Casimir bounds for spins 1 on an octagonal prism

All 16 sites have spin s = 1. H = Σ J Sᵢ·Sⱼ over 24 bonds:
J = 1 on the path 1–2–…–8, the path 9–10–…–16, 1–8, 1–9, 2–10, 3–11, 4–12, 5–13, 6–14, 7–15, 8–16, 9–16
Bound E₀, the lowest of its 4.3×10⁷ energies, by splitting H into solvable pieces.

Bounds, including those in the coupled state's steps, are rounded outwards (lower ones down, upper ones up). Gaps, the slack and its shares come from the printed numbers.

If H is a sum of pieces, E₀ is at least the sum of their lowest eigenvalues. S(A) sums the spins on the sites A, so S(A)² = Σ s(s+1) + 2Σ Sᵢ·Sⱼ. Two such spins of sizes a and b, coupled to c (written a ⊗ b → c), have S(A)·S(B) = [c(c+1) − a(a+1) − b(b+1)]/2. Images are under the 32 symmetries generated by (1 2)(3 8)(4 7)(5 6)(9 10)(11 16)(12 15)(13 14), (1 8 7 6 5 4 3 2)(9 16 15 14 13 12 11 10) and (1 9)(2 10)(3 11)(4 12)(5 13)(6 14)(7 15)(8 16).

Minimizing each bond, E₀ ≥ −24×1×(1 + 1) = −48. That would need S₁·S(2,8,9) = −3×2 = −6, below its minimum −4.

A star is a site with some of its neighbours. A linear program shares the couplings among stars:
  0.5 S₁·S(2,8,9) ≥ −0.5×1×(3 + 1) = −2 [16 images]
Pairs in several pieces get their full J: 2×0.5 = 1 on 1–2, 1–9 (and pairs equivalent by symmetry). So E₀ ≥ −16×2 = −32. Bicliques such as S(1,10)·S(2,9) gain nothing.

Any state's mean energy bounds E₀ from above. A collinear state with 2, 4, 6, 8, 9, 11, 13, 15 down satisfies every bond and gives −24×1 = −24. In a coupled state Sᵢ acts as gᵢS(A) (projection theorem), with g = 1 at first. Joining A to B adds the energy K times the product S(A)·S(B), where K = Σ J gᵢgⱼ over the bonds between them:
  Align S(1,10,16) to 3: g = 1/3.
  Align S(6,8,15) to 3: g = 1/3.
  S(1,10,16) with S₉, 3 ⊗ 1 → 2: product (6 − 12 − 2)/2 = −4, K = 3×1×(1/3) = 1, energy −4; g scales by (12 − 4)/6 = 4/3 and −1/3.
  S(1,9,10,16) with S₃, 2 ⊗ 1 → 3: product (12 − 6 − 2)/2 = 2, K = 0, energy 0; g scales by (6 + 2)/12 = 2/3 and 1/3.
  S(1,3,9,10,16) with S₂, 3 ⊗ 1 → 2: product (6 − 12 − 2)/2 = −4, K = 2×1×(8/27) + 1×(1/3) = 25/27, energy −100/27; g scales by (12 − 4)/6 = 4/3 and −1/3.
  S(1,2,3,9,10,16) with S₁₂, 2 ⊗ 1 → 3: product (12 − 6 − 2)/2 = 2, K = 0, energy 0; g scales by (6 + 2)/12 = 2/3 and 1/3.
  S(1,2,3,9,10,12,16) with S₁₁, 3 ⊗ 1 → 2: product (6 − 12 − 2)/2 = −4, K = 1×(8/27) + 1×(64/243) + 1×(1/3) = 217/243, energy −868/243; g scales by (12 − 4)/6 = 4/3 and −1/3.
  S(1,2,3,9,10,11,12,16) with S₅, 2 ⊗ 1 → 3: product (12 − 6 − 2)/2 = 2, K = 0, energy 0; g scales by (6 + 2)/12 = 2/3 and 1/3.
  S(1,2,3,5,9,10,11,12,16) with S₄, 3 ⊗ 1 → 2: product (6 − 12 − 2)/2 = −4, K = 1×(64/243) + 1×(1/3) + 1×(8/27) = 217/243, energy −868/243; g scales by (12 − 4)/6 = 4/3 and −1/3.
  S(1…5,9,10,11,12,16) with S₁₄, 2 ⊗ 1 → 3: product (12 − 6 − 2)/2 = 2, K = 0, energy 0; g scales by (6 + 2)/12 = 2/3 and 1/3.
  S(1…5,9,10,11,12,14,16) with S₁₃, 3 ⊗ 1 → 2: product (6 − 12 − 2)/2 = −4, K = 1×(8/27) + 1×(64/243) + 1×(1/3) = 217/243, energy −868/243; g scales by (12 − 4)/6 = 4/3 and −1/3.
  S(1…5,9…14,16) with S₇, 2 ⊗ 1 → 3: product (12 − 6 − 2)/2 = 2, K = 0, energy 0; g scales by (6 + 2)/12 = 2/3 and 1/3.
  S(1…5,7,9…14,16) with S(6,8,15), 3 ⊗ 3 → 0: product (0 − 12 − 12)/2 = −12, K = 3×1×(32768/177147)×(1/3) + 1×(64/243)×(1/3) + 3×1×(1/3)×(1/3) + 2×1×(8/27)×(1/3) > 0.803632, energy < −9.6435.
So E₀ ≤ −4 − 100/27 − 3×868/243 − 9.6435 < −28.063, with S = 0.

method | certified E₀ | relative gap to −30.282
24 bonds | ≥ −48.000 | 59%
+ 64 stars | ≥ −32.000 | 5.7%
+ 8 bicliques | ≥ −32.000 | 5.7%
+ mixtures of S(A)², S(B)², S(A)·S(B) on pairs, ≤ 6 connected sites, stars or bicliques (0.1 s) | ≥ −32.000 | 5.7%
SDP, ⟨O†O⟩ ≥ 0 for O linear in the spins (9 moments, <0.1 s) | ≥ −48.001 | 59%
SDP, O quadratic (296 moments, 0.7 s) | ≥ −30.572 | 0.96%
collinear | ≤ −24.000 | 21%
coupled | ≤ −28.063 | 7.3%
matrix-product state (80 multiplets kept, S = 0, 2 s) | ≤ −30.282 | 0

Uncertified ⟨Sᵢ·Sⱼ⟩, averaged over images, in the matrix-product state (coupled state in brackets): −1.241 (−1.171) on 1–2, −1.304 (−1.167) on 1–9. The last split's slack, −30.282 + 32 = 1.718, divides among its pieces by how far their means in that state (from unrounded correlations) exceed their minima:
piece | mean | minimum | share with images
0.5 S₁·S(2,8,9) | −1.8926 | −2 | 100%